84 electrons with spin and two valleys in a two-dimensional parabolic dot

N = 84 electrons with spin and two valleys have H = Σ½(pᵢ² + rᵢ²) + ΣV(rᵢⱼ) on ℝ², in oscillator units, with V = 4/r for each of 3486 pair distances r. E is the ground-state energy.

Bounds are rounded outwards (lower ones down, upper ones up), and the constants in the Onsager bound in the safe direction. Gaps come from the printed numbers.

Filling shells gives 4 × 1 + 8 × 2 + 12 × 3 + 16 × 4 + 20 × 5 + 24 × 6 = 364 for V = 0, of which 363 is internal. Keeping fractions x of the internal kinetic energy and y of the trap leaves 363√(xy).

Tangent: convexity in r² gives 1/r ≥ 3/(2 × 7.05) − r²/(2 × 7.05³). Over 3486 pairs that uses 84 × 4/7.05³ = 0.958897 of the trap, so E ≥ 1 + 363√0.041103 + 20916/7.05, at least 3041.40.

Pairs: give them 0.8 of the kinetic energy and 0.99 of the trap, as 1.6p²/84 + 0.99r²/168 + 4/r each. Its levels are certified to be at least 0.8784 if even and 0.8788 if odd, and the Young diagram [4²¹] allows the most even pairs, (3486 − 714)/2 = 1386. So E ≥ 1 + 363√(0.2 × 0.01) + 1386 × 0.8784 + 2100 × 0.8788 ≥ 3080.17. Giving them everything, as Hall and Post do, yields 3082.27, which is better.

Onsager: centre a countercharge 84 on the centre of mass, ρ = 0, with surface density ∝ √(9.3² − ρ²). In the plane its potential is at least 63π(1 − ρ²/172.98)/9.3, and its self-energy is 2116.8π/9.3. Spreading each electron on a sphere of radius 9.3/√252 costs at most √252/9.3. As field energy is positive, ΣV + 0.9842413 × ½Σρᵢ² ≥ 4 × (1072.60053 − 143.38266) up to rounding, so E ≥ 1 + 363√0.0157587 + 3716.87148, at least 3763.44.

From above, take the closed-shell determinant at internal frequency Ω. By relative quanta q, with 1/r in units of √(πΩ/2):
q | pairs | ⟨1/r⟩ | product
0 | 37485/128 | 1 | 292.852
1 | 41685/64 | 1/2 | 325.664
2 | 54243/128 | 1/2 | 211.887
3 | 10605/16 | 3/8 | 248.555
4 | 22365/64 | 3/8 | 131.045
5 | 15015/32 | 5/16 | 146.631
6 | 13671/64 | 5/16 | 66.753
7 | 3885/16 | 35/128 | 66.394
8 | 11529/128 | 35/128 | 24.629
9 | 4725/64 | 63/256 | 18.169
10 | 2079/128 | 63/256 | 3.997
The sum is 1536.576, so the energy is 1 + 181.5(Ω + 1/Ω) + 7703.250√Ω, and Ω = 0.13 gives E ≤ 4198.20.

Relative to the shift 4198.20 − 364, the gaps are 30% for the tangent, 29% for pairs and 11% for Onsager, so 3763.44 ≤ E ≤ 4198.20.

For other N:
N | free | tangent point | tangent bound | radius | Onsager | Ω | upper
42 | 130 | 5.6 | 950.36 | 7.4 | 1113.79 | 0.15 | 1305.55
83 | 358 | 7 | 2981.78 | 9.3 | 3685.71 | 0.13 | 4114.70
85 | 371 | 7.05 | 3103.04 | 9.35 | 3842.22 | 0.13 | 4283.05
168 | 1032 | 8.85 | 9691.61 | 11.7 | 12462.90 | 0.11 | 13456.92